A two-electron InP quantum dot in a magnetic field

Two electrons move in a continuous plane with ħω₀ = 5 meV of parabolic confinement and a perpendicular field of 2 T. InP is modelled by one band with m* = 0.08, dielectric constant 12.5 and |g*| = 1.3, taking 1 hartree = 27211.4 meV and μ_B = 0.057884 meV/T as exact. Is the ground state a singlet or a triplet?

Bounds on ε, on energies and on the fields at which levels change order are rounded outwards (lower ones down, upper ones up). Percentages come from the printed bounds.

In meV, ½ħω_c = 0.057884 × 2/0.08 = 1.44710, ħω = √(5² + 1.44710²) = 5.20520, and the effective hartree is 27211.4 × 0.08/12.5² = 13.9322. So the relative motion is p² + r²/4 + λ/r with λ = √(13.9322/5.20520) = 1.63603. If λ/r raises its lowest level of angular momentum m by ε, the energy is 5.20520(2 + m + ε) − 1.44710m, less 1.3 × 0.057884 × 2 = 0.15050 for the triplets of odd m. Only m ≥ 0 can win.

In the free state, Bazley gives ε ≥ min(λ/⟨r⟩, 2), and first order ε ≤ λ⟨r⟩/(2m + 1). The tangent 1/r ≥ 3/2a − r²/2a³ leaves an oscillator.
m | ⟨r⟩ | Bazley | a | tangent | first order
0 | √(π/2) | 1.305 | 1.8 | 1.3634 + 1(√0.4389 − 1), so 1.025 | 2.051
1 | (3/2)√(π/2) | 0.870 | 2.2 | 1.1155 + 2(√0.6927 − 1), so 0.780 | 1.026
2 | (15/8)√(π/2) | 0.696 | 2.6 | 0.9439 + 3(√0.8138 − 1), so 0.650 | 0.769

Now let f be that state times n powers of r. Rayleigh–Ritz gives upper bounds, and the inner projection λ/r ≥ λ|g⟩⟨g|r|g⟩⁻¹⟨g|, on the functions g = (free Hamiltonian − energy)f, gives lower ones.
m | at λ = 0 | simple bounds | n = 8
0 | 10.410 | [17.203, 21.087] | [18.09993, 18.09994]
1 | 14.018 | [18.546, 19.359] | [18.95496, 18.95497]
2 | 17.927 | [21.549, 21.930] | [21.78366, 21.78367]
The tangent at a = 2.9 puts m = 3 above 24.492 even with the Zeeman term, and rises by about 3.4 for each further m. So the ground state is the m = 0 singlet, with the m = 1 triplet 0.85502 to 0.85504 meV higher. Of the listed m, the simple bounds would leave m = 0 and 1 open.

The first five m have these energies at other fields, where a higher m may lie lower.
B (T) | ħω | λ | m = 0 | m = 1 | m = 2 | m = 3 | m = 4
0 | √(25 + 0²) = 5.000 | 1.669 | [17.501, 17.502] | [19.831, 19.832] | [23.777, 23.778] | [28.195, 28.196] | [32.815, 32.816]
0.5 | √(25 + 0.3618²) = 5.013 | 1.667 | [17.539, 17.540] | [19.478, 19.479] | [23.111, 23.112] | [27.141, 27.142] | [31.450, 31.451]
1 | √(25 + 0.7236²) = 5.052 | 1.661 | [17.653, 17.654] | [19.216, 19.217] | [22.559, 22.560] | [26.226, 26.227] | [30.248, 30.249]
3 | √(25 + 2.171²) = 5.451 | 1.599 | [18.812, 18.813] | [19.016, 19.017] | [21.412, 21.413] | [23.855, 23.856] | [26.964, 26.965]
4 | √(25 + 2.894²) = 5.777 | 1.553 | [19.753, 19.754] | [19.356, 19.357] | [21.391, 21.392] | [23.342, 23.343] | [26.116, 26.117]
6 | √(25 + 4.3413²) = 6.6217 | 1.451 | [22.155, 22.156] | [20.685, 20.686] | [22.172, 22.173] | [23.320, 23.321] | [25.611, 25.612]

These selected pairs of levels provably change order:
m | n | between (T) | width/upper end | time
0 and 1 | 2 | 3.293 and 3.392 | 2.9% | 0.28 s
0 and 1 | 3 | 3.3303 and 3.3318 | 0.045% | 0.23 s
0 and 1 | 4 | 3.33061 and 3.33068 | 0.0021% | 0.22 s
0 and 1 | 6 | 3.33062 and 3.33063 | 0.00030% | 0.19 s
1 and 3 | 8 | 12.88386 and 12.88387 | 7.8×10⁻⁵% | 0.26 s